H₅⁴⁺ as a centred tetrahedron: a lower bound from the local energy, built term by term

An electron moves around these fixed nuclei, with positions (x, y, z) in bohr:
  1: charge 1 at (0, 0, 0)
  2: charge 1 at (1.63, 0, 1.15)
  3: charge 1 at (0, 1.63, −1.15)
  4: charge 1 at (0, −1.63, −1.15)
  5: charge 1 at (−1.63, 0, 1.15)
E is the ground-state energy. In atomic units, without the constant repulsion between the nuclei, H = −∇²/2 + V, where V is the sum over the nuclei of −(charge)/(distance from the nucleus). Write Δ for ∇².
A variational calculation with many Gaussians gives E ≈ −2.4811 (computed). The task is to prove a lower bound without a basis set.

Terms that are alike share a coefficient, and are written as sums:
  Σ is over all the nuclei
  Σ_A is over nucleus 1
  Σ_B is over nuclei 2, 3, 4 and 5
  Σ_K is over the pairs (1, 2), (1, 3), (1, 4) and (1, 5), 2.0 apart
Inside a sum, a is the electron's distance from the first nucleus and b from the second. So |∇a| = 1 and Δa = 2/a, and c = ∇a·∇b is the cosine of the angle between the directions to the two nuclei. Also r² = x² + y² + z².

The local energy of φ = exp(−S) is
  W = Hφ/φ = V + ΔS/2 − |∇S|²/2.
For any state ψ, integration by parts gives ⟨ψ|H − W|ψ⟩ = ∫|∇ψ − ψ∇φ/φ|²/2 ≥ 0, so E ≥ inf W (Barta's inequality). Here S must be finite inside the region. It may have cusps, but no kink across a surface, which would add a delta function to W. W is concave in the coefficients of S, so optimizing them is a convex problem with one constraint for each configuration, and only a few constraints are active. Adding a multiple of f to S changes W at the rate Δf/2 − ∇S·∇f. It can raise the best bound by at most its coefficient times the sum of these rates, weighted by the active constraints' Lagrange multipliers. Limits are for ε → 0⁺. Where W diverges, the constraint is that its leading coefficient is not negative, and the rates are those of that coefficient. The rates use the printed coefficients. Multipliers and optimized values are only computed. The multipliers add up to 1, apart from those where W diverges, and negligible ones are left out. “Proved” means that W ≥ the bound was verified for all configurations by interval arithmetic on boxes, with 1/r as a coordinate far away, and with each pole bounded through its coefficient. Proved bounds are rounded down, and the gaps and their percentages come from the bounds and E as printed.

Start with S = α Σ_A(a) + β Σ_B(a), a product of orbitals on all the nuclei. W's poles at the nuclei must not be negative, so α ≥ 1 and β ≥ 1. But far away all the ∇a are parallel, so |∇S|² tends to at least 25, and the best bound is only −25/2. S needs each cusp only near its own nucleus.

Each new term comes from a scan of simple ones, with additive constants sized from the variational calculation. Every candidate in turn is added, with all the coefficients roughly optimized, and one is picked by how close its bound comes to the computed E, with a penalty for a long formula. The other candidates shown are sampled afterwards, favouring those that gain, but leaving out any that beat it or nearly tie. Pairs of the candidates shown are tried too, though some may be skipped. A pair is kept only if it looks clearly better than those tried that include the term picked and have no tiny coefficient. The search also tries dropping a term that it added earlier. These tries are reported only when they are adopted.

Round 1. About 90 candidates are tried for a term γf, including these:
  f = Σ_K((a − b)²), Δf = Σ_K(12 − 4a/b − 4b/a − 4c).
  f = Σ_B(1/(0.3 + a²)), Δf = Σ_B(8a²/(0.3 + a²)³ − 6/(0.3 + a²)²).
  f = ln(2 Σ_A(exp(−2a)) + Σ_B(exp(−2a))).
  f = 1/Σ(a), for which, with m for the sum, ∇m = Σ((1)∇a), Δm = Σ(2/a) and Δf = 2|∇m|²/m³ − Δm/m².
  f = Σ_K((a − b)⁴), Δf = Σ_K(8(a − b)³/a − 8(a − b)³/b + 24(1 − c)(a − b)²).
  f = ln(2 Σ_A(exp(−a)) + Σ_B(exp(−a))).
With all the coefficients optimized again:
  f | best γ | bound
  Σ_K((a − b)²) | −0.11 | −2.76
  Σ_B(1/(0.3 + a²)) | no gain (meaning under about 1% of what is left to gain)
  ln(2 Σ_A(exp(−2a)) + Σ_B(exp(−2a))) | −0.41 | −2.66
  1/Σ(a) | −210 | −6.49
  Σ_K((a − b)⁴) | −0.020 | −3.04
  ln(2 Σ_A(exp(−a)) + Σ_B(exp(−a))) | −1.2 | −2.54
Keep ln(2 Σ_A(exp(−a)) + Σ_B(exp(−a))), so that S = α Σ_A(a) + β Σ_B(a) + γ ln(2 Σ_A(exp(−a)) + Σ_B(exp(−a))).
With γ = −1.23, β = 0.16 and α = 0.04, E ≥ −2.549 is proved, which leaves a gap of 0.068 to the computed E.
At the optimum, the active constraints are:
  (1) (0, 0.66, 0.47), 0.81 from nucleus 1: multiplier 0.86
  (2) (2, 0, 1.4), 0.45 from nucleus 2: multiplier 0.14
  (3) (ε, 0, 0), on nucleus 1: εW → α − 0.786γ − 1 (to three digits), multiplier 0.09

Round 2. About 70 candidates are tried for a term δf, including these:
  f = ln(Σ(exp(−1.2a))), for which, with m for the sum, ∇m = Σ((−1.2 exp(−1.2a))∇a), Δm = Σ((1.44 − 2.4/a) exp(−1.2a)) and Δf = Δm/m − |∇m|²/m².
  f = ln(Σ(1/(0.5 + a²))), for which, with m for the sum, ∇m = Σ((−2a/(0.5 + a²)²)∇a), Δm = Σ(8a²/(0.5 + a²)³ − 6/(0.5 + a²)²) and Δf = Δm/m − |∇m|²/m².
  f = Σ_A(√(1 + a²)), Δf = Σ_A(3/√(1 + a²) − a²/((1 + a²)√(1 + a²))).
  f = ln(0.5 Σ_A(exp(−2a)) + Σ_B(exp(−2a))).
  f = 1/Σ(1/(2 + a)), for which, with m for the sum, ∇m = Σ((−1/(2 + a)²)∇a), Δm = Σ(2/(2 + a)³ − 2/(a(2 + a)²)) and Δf = 2|∇m|²/m³ − Δm/m².
  f = 1/Σ(1/(0.5 + a)), for which, with m for the sum, ∇m = Σ((−1/(0.5 + a)²)∇a), Δm = Σ(2/(0.5 + a)³ − 2/(a(0.5 + a)²)) and Δf = 2|∇m|²/m³ − Δm/m².
  f = ln(0.7 Σ_A(exp(−a)) + Σ_B(exp(−a))).
The rates are left out, because not all their weighted sums are reliable.
With all the coefficients optimized again:
  f | best δ | bound
  ln(Σ(exp(−1.2a))) | 0.71 | −2.504
  ln(Σ(1/(0.5 + a²))) | 0.055 | −2.543
  Σ_A(√(1 + a²)) | 0.059 | −2.544
  ln(0.5 Σ_A(exp(−2a)) + Σ_B(exp(−2a))) | 0.091 | −2.515
  1/Σ(1/(2 + a)) | −0.68 | −2.543
  1/Σ(1/(0.5 + a)) | no gain
  ln(0.7 Σ_A(exp(−a)) + Σ_B(exp(−a))) | 0.57 | −2.517
Keep ln(Σ(exp(−1.2a))), so that S = α Σ_A(a) + β Σ_B(a) + γ ln(2 Σ_A(exp(−a)) + Σ_B(exp(−a))) + δ ln(Σ(exp(−1.2a))).
With δ = 0.7, γ = −2.27, β = 0.159 and α = −0.169, E ≥ −2.505 is proved, which leaves a gap of 0.024.
At the optimum, the active constraints are:
  (1) (0.79, 0, −0.56), 0.97 from nucleus 1: multiplier 0.55
  (2) (1.33, 0, 0.27), 0.93 from nucleus 2: multiplier 0.37
  (3) (2.1, 0, 1.5), 0.59 from nucleus 2: multiplier 0.08
  (4) (ε, 0, 0), on nucleus 1: εW → α − 0.786γ − 0.879δ − 1 (to three digits), multiplier 0.24

Round 3. About 60 candidates are tried for a term ηf, including these:
  f = Σ_K((a − b)⁴).
  f = Σ_B(√(1 + a²)), Δf = Σ_B(3/√(1 + a²) − a²/((1 + a²)√(1 + a²))).
  f = ln(Σ(1/(0.5 + a))), for which, with m for the sum, ∇m = Σ((−1/(0.5 + a)²)∇a), Δm = Σ(2/(0.5 + a)³ − 2/(a(0.5 + a)²)) and Δf = Δm/m − |∇m|²/m².
  f = ln(Σ(1/(0.5 + a²))).
With all the coefficients optimized again:
  f | rates at (1), (2), (3), (4) | weighted sum | best η | bound
  Σ_K((a − b)⁴) | 9.0, 12, −33, −130 | −24 | −0.00021 | −2.5011
  Σ_B(√(1 + a²)) | 0.30, 0.52, −3.5, 0 | 0.077 | 0.10 | −2.5003
  ln(Σ(1/(0.5 + a))) | 0.19, 0.016, 0.51, −1.1 | −0.11 | −0.022 | −2.5027
  ln(Σ(1/(0.5 + a²))) | 0.51, 0.014, 0.21, 0 | 0.30 | 0.021 | −2.4999
Keep ln(Σ(1/(0.5 + a²))), so that S = α Σ_A(a) + β Σ_B(a) + γ ln(2 Σ_A(exp(−a)) + Σ_B(exp(−a))) + δ ln(Σ(exp(−1.2a))) + η ln(Σ(1/(0.5 + a²))).
With η = 0.02, δ = 0.73, γ = −2.37, β = 0.166 and α = −0.215, E ≥ −2.5004 is proved, which leaves a gap of 0.019.
At the optimum, the active constraints are:
  (1) (0.79, 0, −0.56), 0.97 from nucleus 1: multiplier 0.38
  (2) (0.88, 0.54, 1.01), 0.93 from nucleus 2: multiplier 0.38
  (3) (0.3, 0, −0.2), 0.36 from nucleus 1: multiplier 0.14
  (4) (0, 2.14, −1.51), 0.62 from nucleus 3: multiplier 0.1

Round 4. About 60 candidates are tried for a term ζf, including these:
  f = Σ_K(a/(a + b)), Δf = Σ_K(2/(a(a + b)) − 2(2 + c)/(a + b)² − 2a/(b(a + b)²) + 4a(1 + c)/(a + b)³).
  f = Σ_K((a − b)²/(a + b)²), Δf = Σ_K(4(a − b)/(a(a + b)²) − 4(a − b)/(b(a + b)²) + 4(1 − c)/(a + b)² − 4(a − b)²/(a(a + b)³) − 4(a − b)²/(b(a + b)³) + 12(1 + c)(a − b)²/(a + b)⁴).
  f = Σ_K((a − b)⁴).
  f = ln(Σ(1/(5 + a²))), for which, with m for the sum, ∇m = Σ((−2a/(5 + a²)²)∇a), Δm = Σ(8a²/(5 + a²)³ − 6/(5 + a²)²) and Δf = Δm/m − |∇m|²/m².
  f = Σ_B(a²/(1 + a)), Δf = Σ_B(6/(1 + a) − 6a/(1 + a)² + 2a²/(1 + a)³).
  f = 1/Σ(1/(2 + a)).
With all the coefficients optimized again:
  f | rates at (1), (2), (3), (4) | weighted sum | best ζ | bound
  Σ_K(a/(a + b)) | −0.38, −0.43, 1.9, −0.084 | −0.050 | no gain
  Σ_K((a − b)²/(a + b)²) | 1.3, 0.58, −3.0, 0.51 | 0.35 | 0.0019 | −2.4997
  Σ_K((a − b)⁴) | 9.0, 11, −22, −30 | 1.5 | no gain
  ln(Σ(1/(5 + a²))) | −0.010, −0.032, −0.20, 0.29 | −0.015 | −0.13 | −2.4988
  Σ_B(a²/(1 + a)) | 0.28, 0.29, 1.4, −3.7 | 0.043 | 0.14 | −2.4950
  1/Σ(1/(2 + a)) | −0.029, 0.0024, 0.15, −0.19 | −0.0081 | −0.58 | −2.4986
Keep Σ_B(a²/(1 + a)), so that S = α Σ_A(a) + β Σ_B(a) + γ ln(2 Σ_A(exp(−a)) + Σ_B(exp(−a))) + δ ln(Σ(exp(−1.2a))) + η ln(Σ(1/(0.5 + a²))) + ζ Σ_B(a²/(1 + a)).
With ζ = 0.14, η = 0.02, δ = 0.63, γ = −2.242, β = 0.0438 and α = −0.204, E ≥ −2.4954 is proved, which leaves a gap of 0.014.
The search went further, but those steps are left out, as each gained little or was not proved.

In all, S = −0.204 Σ_A(a) + 0.0438 Σ_B(a) − 2.242 ln(2 Σ_A(exp(−a)) + Σ_B(exp(−a))) + 0.63 ln(Σ(exp(−1.2a))) + 0.02 ln(Σ(1/(0.5 + a²))) + 0.14 Σ_B(a²/(1 + a))
gives E ≥ −2.4954. The gap is 0.58% of the binding energy, −E.